Temple and Schur bounds for Cu₃Ni₂ as a 5-site fragment of the triangular lattice

Sites 1, 5 are Ni²⁺ (s = 1); sites 2, 3, 4 are Cu²⁺ (s = 1/2). H = Σ J Sᵢ·Sⱼ over 6 bonds (model values, cm⁻¹):
J = 20 on 3–5, 4–5
J = 16 on 1–2
J = 10 on 2–3, 2–4
J = −10 on 3–4
Bound E(S), the lowest energy of total spin S, and find the ground state's spin.

Bounds are rounded outwards (lower ones down, upper ones up), and the squared elements w and the terms of Schur's sum are rounded up. Errors and differences come from the printed numbers.

With S(…) summing spins, H is H₀ = 16 S₁·S₂ − 10 S₃·S₄ + 20 S(3,4)·S₅ plus V = 10 S₂·S₃ + 10 S₂·S₄. If S(1,2), S(3,4) and S(3,4,5) have spins a, b and c, H₀ has Kambe's levels ε = 8 a(a+1) − 15 b(b+1) + 10 c(c+1) − 34.5. Piece by piece,
  10 S₂·S(3,4) ≥ −10×(1/2)×(1 + 1) = −10
So V ≥ −10.

By Weyl, a sector's nth level is at least its nth ε − 10; ρ is this bound for n = 2. Its first Kambe state has ⟨H⟩ = η ≥ E, where each bond of V adds J × projection factors × the dot product of the groups it joins. V's squared elements w to other states follow from 6j symbols, and only nonzero ones are listed. Temple gives E ≥ η − Σw/(ρ − η) if η < ρ. The Schur complement gives E ≥ L if L < ρ and Σ w/(ε − 10 − L) ≤ η − L.

S = 1/2, 6 multiplets: (a, b, c) = (1/2, 1, 0) at ε = −58.5, (1/2, 1, 1) at −38.5, (3/2, 1, 1) at −14.5, (1/2, 0, 1) at −8.5, …
  η = −58.5 + 0 + 0 = −58.5, and ρ = −48.5.
  To (1/2, 1, 1) at −38.5: w = (10 + 10)²×1/72 < 5.556
  To (3/2, 1, 1) at −14.5: w = (10 + 10)²×1/9 < 44.45
  Temple: E ≥ −58.5 − 50.006/10 ≥ −63.51.
  Schur: L = −60.22 works, as 5.556/11.72 + 44.45/35.72 ≤ 0.475 + 1.245 = 1.72 ≤ 1.72.

S = 3/2, 7 multiplets: (a, b, c) = (1/2, 1, 1) at ε = −38.5, (3/2, 1, 0) at −34.5, (3/2, 1, 1) at −14.5, (1/2, 0, 1) at −8.5, …
  η = −38.5 + 10×(−1/3)×(1/4)×(1/2) + 10×(−1/3)×(1/4)×(1/2) = −118/3, between −39.334 and −39.333, and ρ = −44.5.
  To (3/2, 1, 0) at −34.5: w = (10 + 10)²×1/18 < 22.23
  To (3/2, 1, 1) at −14.5: w = (10 + 10)²×5/144 < 13.89
  To (1/2, 1, 2) at 1.5: w = (10 + 10)²×5/576 < 3.473
  To (3/2, 1, 2) at 25.5: w = (10 + 10)²×5/144 < 13.89
  Temple fails, as η ≥ ρ.
  Schur: L = −47.55 works, as 22.23/3.05 + 13.89/23.05 + 3.473/39.05 + 13.89/63.05 ≤ 7.289 + 0.603 + 0.089 + 0.221 = 8.202 ≤ 8.216.

Diagonalization certifies −59.90586 ≤ E(1/2) ≤ −59.90585. Errors from that upper end, relative to η − E ≈ −58.5 + 59.90585 = 1.40585, with Schur and Ritz keeping the lowest Kambe states exactly:
  Weyl: ≥ −68.5 (611%)
  Temple: ≥ −63.51 (256%)
  1 state: ≥ −60.22 (22%), ≤ −58.5 (100%)
  2 states: ≥ −60.10 (14%), ≤ −58.75 (82%)
  3 states: ≥ −59.90590 (<0.01%), ≤ −59.9046 (0.089%)
Second-order perturbation theory, −58.5 − 5.556/20 − 44.45/44 ≈ −59.79, is too high by 8.2% of η − E.

For other spins Weyl gives E(5/2) ≥ −24.5 from (3/2, 1, 1), E(7/2) ≥ 15.5 from (3/2, 1, 2). So S = 1/2 is lowest, by between −47.55 + 59.90585 = 12.35585 and −39.333 + 59.90586 = 20.57286 cm⁻¹.